An electron in a hard sphere with a cubic field

In atomic units and without spin, H = ½p² + 10(x⁴ + y⁴ + z⁴ − 3x²y² − 3y²z² − 3z²x²) in the continuum ball r < 1, with ψ = 0 at its wall. Enclose E, the lowest level with L_z ≡ 1 mod 4 and even parity in z. Levels are counted within that sector.

Bounds are rounded outwards (lower ones and floors down, upper ones up). Gaps come from the printed numbers.

Split off U = 10(x⁴ + y⁴ + z⁴ − 3x²y² − 3y²z² − 3z²x²), which is at least −20/3 in the ball. The rest separates, and local energies bound its first levels:
level | orbital (m) | at least | with U = −20/3
1 | 2p (1) | 10.09 | 3.42
2 | 4f (−3) | 24.41 | 17.74
3 | 4f (1) | 24.41 | 17.74
4 | 3p (1) | 29.83 | 23.16
5 | 6h (−3) | 43.76 | 37.09

Try f = r(1 − r)Y(1, 1), where Y(ℓ, m) are normalized spherical harmonics with Condon–Shortley signs.
  (x⁴ + y⁴ + z⁴ − 3x²y² − 3y²z² − 3z²x²)Y(1, 1) = r⁴[−(√14/21)Y(3, 1) − (√210/63)Y(3, −3) + (5√462/462)Y(5, 5) + (√55/33)Y(5, 1) + (√2310/1386)Y(5, −3)], and ⟨r⁴⟩ = 7/33.
With ⟨½p²⟩ = 21/2, E ≤ 10.5, and the variance is 31.21. Temple's bound E ≥ ⟨H⟩ − variance/(ρ − ⟨H⟩) needs a floor ρ under level 2 but above ⟨H⟩, and 17.74 is one.

To raise it, replace U by sU − (20/3)(1 − s), so that every level rises with s. A floor ρ for one level then stays valid at larger s. There, each negative root of (H − ρ)v = μ(H − ρ)²v in a basis gives a floor ρ + 1/μ for one of the levels below (Lehmann). With 168 polynomials, and each s chosen beforehand from their Ritz values:
s | floor used | new floors, from level 1 | seconds, given the matrices
1 | 37.09 for level 5 | 10.05, 24.22, 24.80, 29.84 | 0.01
With ρ = 24.22 as the floor for level 2, the single function f gives about 10.500 − 31.21/13.72, so E ≥ 8.2. Two orthogonal functions, each normalized, do better:
function | row of H | row of H² | coefficient
r(1 − r)Y(1, 1) | 10.500, 2.711 | 141.465, 218.589 | 5
r(1 − r)(r − 5/8)Y(1, 1) | 2.711, 32.700 | 218.589, 1598.482 | −1
That mixture has ⟨H⟩ ≈ 268.09/26 ≈ 10.311, ⟨H²⟩ ≈ 2949.217/26 ≈ 113.431 and variance 7.11, so 9.79 ≤ E ≤ 10.32.

Lehmann's lower bound is Temple's for the best mixture. Here it and Ritz's upper bound use polynomials in r, x, y and z that vanish at the wall, and Δ ≈ 14.2 is the distance to level 2.
degree | functions | Lehmann from 17.74 | Lehmann from 24.22 | Ritz | gap/Δ | seconds, given the matrices
2 | 1 | 6.1 | 8.2 | 10.6 | 0.17 | 0.003
3 | 2 | 9.49 | 9.83 | 10.18 | 0.025 | 0.003
4 | 5 | 9.94 | 10.008 | 10.073 | 0.0046 | 0.003
5 | 8 | 9.987 | 10.025 | 10.069 | 0.0031 | 0.003
6 | 14 | 10.017 | 10.036 | 10.056 | 0.0014 | 0.003
8 | 30 | 10.05189 | 10.05209 | 10.05231 | 1.5e-5 | 0.004
10 | 55 | 10.052237 | 10.052261 | 10.052289 | 2.0e-6 | 0.005
12 | 91 | 10.05228609 | 10.05228619 | 10.05228632 | 9.2e-9 | 0.008

The best function has ⟨x⁴ + y⁴ + z⁴ − 3x²y² − 3y²z² − 3z²x²⟩ ≈ −0.00847 (f has 0), and its largest weights are 0.9977 on Y(1, 1), 0.0011 on Y(3, −3), 6.5e-4 on Y(3, 1), 2.3e-4 on Y(5, 5) and 2.3e-4 on Y(5, 1) (uncertified).

Scaling the applied field:
factor | steps in s | level 2's floor before | after | lower | upper
0.1 | 0 | 23.74 | 23.74 | 10.0949 | 10.0950
0.3 | 1 | 22.41 | 24.36 | 10.0913 | 10.0914
0.7 | 1 | 19.74 | 24.28 | 10.0740 | 10.0741
1 | 1 | 17.74 | 24.22 | 10.0522 | 10.0523
1.3 | 1 | 15.74 | 24.15 | 10.0232 | 10.0233